Ising square-lattice fragment of seven spins with a mode that stretches two bonds

With Pauli matrices X, Y, Z, and no cut-off on the quanta, whose energy is the unit,
H = h + a†a + gV(a + a†), g = 0.6,
h = X₁ + X₂ + X₃ + X₄ + X₅ + X₆ + X₇ − 0.25(Z₁Z₂ + Z₂Z₃ + Z₂Z₆ + Z₃Z₄ + Z₄Z₅ + Z₄Z₆ + Z₄Z₇),
V = Z₁Z₂ + Z₄Z₇.
Enclose the lowest energy E.

Bounds are rounded outwards (lower ones down, upper ones up). Gaps come from the printed numbers.

h has the lowest level −7.112. With |A|² = A†A, dropping |a + gV|² leaves h − 0.36V² ≥ −7.910, where
V² = 2 + 2Z₁Z₂Z₄Z₇.
The bound ignores the commutators
C = [h, V] = −2i(Y₁Z₂ + Z₁Y₂ + Y₄Z₇ + Z₄Y₇),
D = [V, C] = −4(X₁ + X₂ + X₄ + X₇),
C†C = 16 + 8(X₁X₂ + X₄X₇) + 8(Y₁Z₂Y₄Z₇ + Y₁Z₂Z₄Y₇ + Z₁Y₂Y₄Z₇ + Z₁Y₂Z₄Y₇).

Eigenstates have ⟨[H, Va]⟩ = ⟨(C − V)a − gV²⟩ = 0. Adding cg times this and its adjoint turns the square into |a + g(1 − c)V − gcC|², and leaves h − g²[(1 + c²)V² − c(1 − c)D + c²C†C]. Its lowest level, a lower bound on E for any c, is at least −7.675 at c = 0.05, −7.519 at 0.1, −7.446 at 0.15, −7.462 at 0.2 and −7.579 at 0.25 (near the best of eleven values tried, 70 ms in all). For c = 0.15 the operator is
h − 0.3681V² + 0.0459D − 0.0081C†C = −0.8658 + 0.8164(X₁ + X₂ + X₄ + X₇) + X₃ + X₅ + X₆ − 0.0648(X₁X₂ + X₄X₇) − 0.25(Z₁Z₂ + Z₂Z₃ + Z₂Z₆ + Z₃Z₄ + Z₄Z₅ + Z₄Z₆ + Z₄Z₇) − 0.0648(Y₁Z₂Y₄Z₇ + Y₁Z₂Z₄Y₇ + Z₁Y₂Y₄Z₇ + Z₁Y₂Z₄Y₇) − 0.7362Z₁Z₂Z₄Z₇.

The adiabatic bound works with the coordinate q = (a + a†)/2 instead. The zero-point energy of an oscillator of frequency κ gives a†a ≥ (1 − κ²)q² − (1 − κ)/2, and what is left can be minimized at each q. The lowest level of h + 1.2qV is concave in q, so it lies above its chords, and its slope is at most 2.4 in size. At q = −1.4, −1.2, …, 1.4 it is at least −8.663, −8.337, −8.037, −7.768, −7.534, −7.344, −7.201, −7.112, −7.08, −7.107, −7.191, −7.33, −7.517, −7.747, −8.014. With κ = 0.45 the worst piece is −6.832 + 1.17q + 0.7975q² − 0.275, at q ≈ −0.734, so E ≥ −7.537. A finer and wider grid gives −7.533 at κ = 0.45, and a coherent state at q = −0.45 gives E ≤ −7.183.

Ritz gives −7.275 with 1 quantum, −7.316 with 2, −7.33217 with 4 and −7.3329540 with 8. From below, E ≥ x if every 128×128 pivot Fₙ = h + n − x − (n + 1)g²VFₙ₊₁⁻¹V is positive, where a completed square shows Fₙ ≥ n/2 for large n. With that and Ritz at 19 quanta, E is in [−7.3329544, −7.3329543] (0.6 s). Relative to the shift from h's level (≈ 0.221) the gaps are 261% (square), 51% (commutator) and 91% (adiabatic).

uncertified means | h | V² | D | C†C
lowest level at c = 0 | −7.05 | 2.40 | 15.34 | 26.28
at c = 0.15 | −7.04 | 2.38 | 15.16 | 27.46
Ritz state, with ⟨a†a⟩ ≈ 0.19 | −6.90 | 2.31 | 14.54 | 31.41

As g varies, with the lower bounds on the left:
g | square | commutator (c) | adiabatic (κ) | E | coherent state
0.15 | −7.158 | −7.130 (0.15) | −7.162 (0.94) | [−7.123, −7.122] | −7.113
0.3 | −7.299 | −7.185 (0.15) | −7.240 (0.82) | [−7.156, −7.155] | −7.118
0.45 | −7.545 | −7.286 (0.15) | −7.355 (0.65) | [−7.219, −7.218] | −7.133
0.6 | −7.910 | −7.446 (0.15) | −7.533 (0.45) | [−7.333, −7.332] | −7.183
0.9 | −9.086 | −8.226 (0.15) | −8.471 (0.1) | [−8.081, −8.080] | −7.997
1.2 | −10.999 | −10.244 (0.1) | −10.559 (0.05) | [−10.097, −10.096] | −10.069